Whole electrons as constraints: FBN⁻ as the B–N bond stretches, (6e, 6o)

The model geometry is linear, with these bond lengths in Å: B–N 1.27; B–F 1.36. From there B–N is set to r = 1.27, 2.5, 3.2 and 4.1 Å, the pieces moving rigidly. At each point H is the Coulomb Hamiltonian of 6 electrons in the 6 active orbitals of a ¹A₁ CASSCF/def2-SVP solution, with 8 inner orbitals (6 a₁, 1 b₁, 1 b₂) kept full. This finite model is defined by its integrals in double precision, and its lower bounds say nothing about the continuum.

The active orbitals are rotated to diagonalize their Löwdin population on one side of the bond, A (N), assigned to A if that exceeds ½, and made natural within each side. At 4.1 Å, A has orbitals 1, 2 and 3 of these (C2v labels):
1 (b₁): N 2pπ
2 (b₂): N 2pπ
3 (a₁): N 2pσ
4 (a₁): σ on B; B 2s 73%, B 2p 24%
5 (b₁): B 2pπ
6 (b₂): B 2pπ

E(r) is H's lowest singlet eigenvalue, in millihartree (mEh) from −178.535 hartree, and the stretching energy is E(4.1 Å) − E(1.27 Å). Do the density-matrix lower bounds share out fractions of an electron, and what does it buy to forbid that?

Energy bounds are rounded outwards (lower ones down, upper ones up). The gaps and percentages that follow come from the printed numbers.

⟨H⟩ is linear in the one- and two-electron density matrices (the moments), so its minimum under conditions that every state obeys is a lower bound, here certified in interval arithmetic. The minimizing moments are called the optimum. With annihilators a, occupations n = a†a and their total N, ⟨B†B⟩ ≥ 0 for any linear combination B of monomials aa (D), a†a† (Q) or a†a (G). For aaa (T1) or a†aa (T2), the three-electron terms cancel in ⟨B†B + BB†⟩ ≥ 0. The moments are spin-invariant, and obey the sum rules ⟨X(N − 6)⟩ = ⟨XS_z⟩ = 0 for X = 1 or a†a.

A count K, meaning a sum of occupations with integer coefficients, has integer eigenvalues, so ⟨(K − j)(K − j − 1)⟩ ≥ 0 for every whole j. This cut is linear in the moments. It says that if ⟨K⟩ has the fractional part f, then K's variance is at least f(1 − f), where G only asks for 0.

Full CI gives a numerically exact trial state Ψ, and a stretching energy of 327.636 mEh. Each lower bound below is followed by its gap to the trial energy, as a share of that. N_A counts the active electrons on A, and is listed by its mean and variance (rounded and uncertified). A ! marks a variance that no state could have.
r | E ≤ | N_A in Ψ | E ≥ by DQG | its N_A | E ≥ by DQG+T1+T2 | its N_A
1.27 Å | −0.443 | 3.584, 0.784 | −4.62 (1.3%) | 3.581, 0.759 | −1.083 (0.20%) | 3.583, 0.777
2.5 Å | 284.45 | 3.301, 0.278 | 256.1 (8.7%) | 3.357, 0.176 ! | 271.78 (3.9%) | 3.355, 0.205 !
3.2 Å | 323.14 | 3.027, 0.037 | 302.4 (6.3%) | 3.235, 0.044 ! | 311.10 (3.7%) | 3.207, 0.039 !
4.1 Å | 327.193 | 3.001, 0.002 | 311.04 (4.9%) | 3.217, 0.004 ! | 315.29 (3.6%) | 3.203, 0.003 !
So at 4.1 Å, DQG and DQG+T1+T2 share the charge between the sides as no state or mixture of states could.

At 4.1 Å, Ψ has the leading weights |111111⟩ 0.998, |121110⟩ 0.00057, |211101⟩ 0.00057, |112011⟩ 0.00051 (digits are occupations), and the mean occupations 1.00, 1.00, 1.00, 1.00, 1.00, 1.00. The DQG optimum has 1.12, 1.12, 0.98, 1.04, 0.87, 0.87. A search over coefficients 0 and ±1 now adds, at first one at a time, cuts that are violated by over 0.001 (n with no arrow counts both spins). Each line describes the optimum under the cuts above it, only the first few are shown, and a sum marked ≈ was taken before rounding. From DQG, each line's cut is the best of up to six tried, except an opening one for N_A.

From DQG, where E ≥ 311.04:
K = N_A = n₁ + n₂ + n₃ has the mean 1.121 + 1.121 + 0.976 ≈ 3.217 and, from its terms' variances and covariances, the variance 0.128 + 0.128 + 0.063 + 2(−0.090 − 0.033 − 0.033) ≈ 0.004, below 0.217×0.783 = 0.170 (in Ψ, 3.001 and 0.002). Imposing ⟨(K − 3)(K − 4)⟩ ≥ 0 gives E ≥ 326.253, with 94% of the gap closed.
K = n₃ + n₄ − n₅ − n₆ has the mean 0.0184 and the variance 0.0124, below 0.0184×0.9816 = 0.0181 (in Ψ, 0.0012 and 0.0013). Imposing ⟨K(K − 1)⟩ ≥ 0 gains next to nothing.

From DQG+T1+T2, where E ≥ 315.29:
K = N_A = n₁ + n₂ + n₃ has the mean 3.203 and the variance 0.003, below 0.203×0.797 = 0.162 (in Ψ, 3.001 and 0.002). Imposing ⟨(K − 3)(K − 4)⟩ ≥ 0 gives E ≥ 326.938, with 98% of the gap closed.
K = n₅ + n₆ has the mean 1.9954 and the variance 0.0023, below 0.9954×0.0046 = 0.0046 (in Ψ, 1.9988 and 0.0012). Imposing ⟨(K − 1)(K − 2)⟩ ≥ 0 gives E ≥ 326.963, with 98% of the gap closed so far.

At 2.5 Å, the orbitals are 1 [N 2pπ, b₁], 2 [N 2pπ, b₂], 3 [N 2pσ, a₁], 4 [σ on B, a₁], 5 [B 2pπ, b₁] and 6 [B 2pπ, b₂], with the first 3 on A. Ψ has the leading weights |111111⟩ 0.438, |121110⟩ 0.111, |211101⟩ 0.111, |120210⟩ 0.099, and the mean occupations 1.25, 1.25, 0.79, 1.23, 0.73, 0.73. The DQG optimum has 1.29, 1.29, 0.78, 1.30, 0.67, 0.67.

From DQG, where E ≥ 256.1:
K = N_A = n₁ + n₂ + n₃ has the mean 1.288 + 1.288 + 0.781 ≈ 3.357 and, from its terms' variances and covariances, the variance 0.262 + 0.262 + 0.317 + 2(−0.070 − 0.131 − 0.131) ≈ 0.176, below 0.357×0.643 = 0.230 (in Ψ, 3.301 and 0.278). Imposing ⟨(K − 3)(K − 4)⟩ ≥ 0 gives E ≥ 258.0, with 6.7% of the gap closed.
K = n₃ + n₄ has the mean 2.062 and the variance 0.007, below 0.062×0.938 = 0.058 (in Ψ, 2.022 and 0.088). Imposing ⟨(K − 2)(K − 3)⟩ ≥ 0 gives E ≥ 258.2, with 7.4% of the gap closed so far.

From DQG+T1+T2, where E ≥ 271.78:
K = N_A = n₁ + n₂ + n₃ has the mean 3.355 and the variance 0.205, below 0.355×0.645 = 0.229 (in Ψ, 3.301 and 0.278). Imposing ⟨(K − 3)(K − 4)⟩ ≥ 0 gives E ≥ 272.15, with 2.9% of the gap closed.

The lower bounds after up to 13 such cuts each (at most 12 a round), with the share of each gap that the cut for N_A alone closes, and that all of them close (– if the search found none violated by over 0.001, or there was no gap):
r | DQG and cuts | N_A alone | all cuts | DQG+T1+T2 and cuts | N_A alone | all cuts
1.27 Å | −4.62 (1.3%) | – | – | −1.083 (0.20%) | – | –
2.5 Å | 258.3 (8.0%) | 6.7% (E ≥ 258.0) | 7.8% | 272.15 (3.8%) | 2.9% (E ≥ 272.15) | 2.9%
3.2 Å | 313.25 (3.0%) | 51% (E ≥ 313.01) | 52% | 319.70 (1.0%) | 71% (E ≥ 319.67) | 71%
4.1 Å | 326.261 (0.28%) | 94% (E ≥ 326.253) | 94% | 326.963 (0.070%) | 98% (E ≥ 326.938) | 98%

At 4.1 Å, DQG with cuts (1.4 s, the whole search included) is tighter than DQG+T1+T2 without (0.3 s). In this orbital space the stretching energy is at least 311.04 − (−0.443) = 311.483 mEh by DQG, and at least 326.963 − (−0.443) = 327.406 by DQG+T1+T2 and cuts.